The occupation of 5π in AsO from density matrices under an energy cap

AsO has a bond of 1.63 Å, with z pointing from As to O. Ĥ is the Coulomb Hamiltonian of 11 electrons (30 more are frozen) in 8 orbitals: 8σ² 9σ² 4π⁴ 10σ² 5π¹ of Hartree–Fock (ROHF) in cc-pVTZ, and the 2 virtual combinations closest to the STO-3G space. Its rounded integrals define a finite-basis problem, not the continuum one. Energies are in mEh, with totals counted from E(ROHF) = −2309.081 Eh. The spin-averaged Fock levels are 8σ −1280 (79% on O), 9σ −722 (65% on As), 4π −511/−472, 10σ −498 (51% on O), 5π −137/76 and 11σ 398 (66% on As). Percentages are uncertified weights of orbitals on atoms and, below, of vectors in excitations i → a of the ROHF determinant (only the largest are listed).

ψ is the lowest of 252 ²B₁ states (in C₂v), and A is the occupation of 5π, the number of electrons in that shell. Operators are projected on these states. Enclose ⟨A⟩ in ψ by semidefinite programs over the 352 elements of the spin-averaged one- and two-electron density matrices, given the electron number N, the spin S and an upper bound U on the energy. Only the mean of S² is imposed, which is weaker than working in the state of largest S_z. Bounds are rounded outwards. Widths are taken from the printed bounds; other table entries, intermediate steps and diagnostics use unrounded values.

The one-electron matrix of A has the rounded eigenvalues 0 (×6), 1 (×2). Filling the unrounded ones from either end with 6 up spins and 5 down spins gives A₋ = 0 ≤ A ≤ A₊ = 4. Every state has ⟨O†O⟩ ≥ 0 for O ~ aa (D), a†a† (Q) and a†a (G), and ⟨O†O + OO†⟩ ≥ 0 for aaa (T1) and a†aa (T2). For O ~ a†a that keep its spin and spatial symmetry, the eigenstate ψ also obeys 8 Brillouin equations ⟨[Ĥ, O]⟩ = 0 (B) and, being the lowest, stability, ⟨[O†, [Ĥ, O]]⟩ ≥ 0 (St). So ⟨A⟩ lies between the extremes of A over all density matrices that pass these tests and have ⟨Ĥ⟩ ≤ U; no gap is needed. With U = −82.48, from full CI, verified dual solutions give these intervals, whose widths are in units of 0.125, the distance from ROHF's 1.000 to the uncertified true 1.125:
conditions | largest block | seconds | energy ≥ | ⟨A⟩ | width
D and occupations ≤ 2 | 16 | 0.32 | −7083 | [A₋, A₊] | 32
DQ | 16 | 0.32 | −431 | [0.40, 3.33] | 23
DQG | 24 | 1.2 | −93 | [1.05, 1.32] | 2.2
DQG + B | 24 | 1.3 | −93 | [1.05, 1.32] | 2.2
DQG + T1 + T2 | 160 | 23 | −84.8 | [1.08, 1.20] | 0.96
DQG + T1 + T2 + B | 160 | 27 | −84.8 | [1.08, 1.20] | 0.96

B removes under 3% of the DQG width. It cannot raise the energy bound, since the relaxed set is closed under orbital rotations. T1 and T2 take the distance from that bound to U from 10.52 to 2.32, for which a square-root law predicts a width of 0.27×√(2.32/10.52) ≈ 0.13; it is 0.12. Keeping occupations between 0 and 2, DQG + B gives [1.04, 1.33] without D, [0.85, 1.93] without Q and [0.43, 3.32] without G.

On states of this N and S, with the squares O†O sorted by O's spin, the DQG certificates read, with rounded multipliers, A − 1.05 ⪰ 0.00363(U − Ĥ) + squares, whose mean in ψ includes 41% from singlet G, 31% from triplet Q and 14% from singlet Q; and 1.32 − A ⪰ 0.00923(U − Ĥ) + squares, whose mean in ψ includes 46% from singlet G, 25% from singlet Q and 21% from triplet G. DQG's extreme one-electron density matrices (uncertified) differ most in:
element | of A | at the minimum | in ψ | at the maximum
5π (one orbital) | 1 | 0.048 | 0.096 | 0.255
4π (one orbital) | 0 | 1.962 | 1.913 | 1.811
10σ–11σ | 0 | 0.014 | 0.055 | 0.103
4π–5π | 0 | 0.029 | 0.064 | 0.116
The minimum has |⟨[Ĥ, O]⟩| = 21 for the rotation of 4π into 5π, and a violated doublet T2 condition, led by a†(5π) a(5π) a(5π). The maximum has |⟨[Ĥ, O]⟩| = 25 for the rotation of 4π into 5π, and a violated doublet T2 condition, led by a†(5π) a(5π) a(5π).

Looser caps give these intervals, beside the extremes over genuine states under the same cap:
cap U | all ²B₁ states (uncertified) | DQG | DQG + B | DQG + B + St
none | – | [A₋, A₊] | [0.00, A₊] | [0.00, A₊]
0 (ROHF) | [0.94, 1.70] | [0.81, 1.82] | [0.81, 1.81] | [0.81, 1.81]
−75.5 (CISD) | [1.05, 1.24] | [1.02, 1.38] | [1.03, 1.38] | [1.03, 1.38]
−82.48 (full CI) | [1.1230, 1.1266] | [1.05, 1.32] | [1.05, 1.32] | [1.05, 1.32]

The ROHF value, 1.00, is first excluded by DQG, and DQG + T1 + T2 proves that correlation in this space raises ⟨A⟩ by 0.08 to 0.20.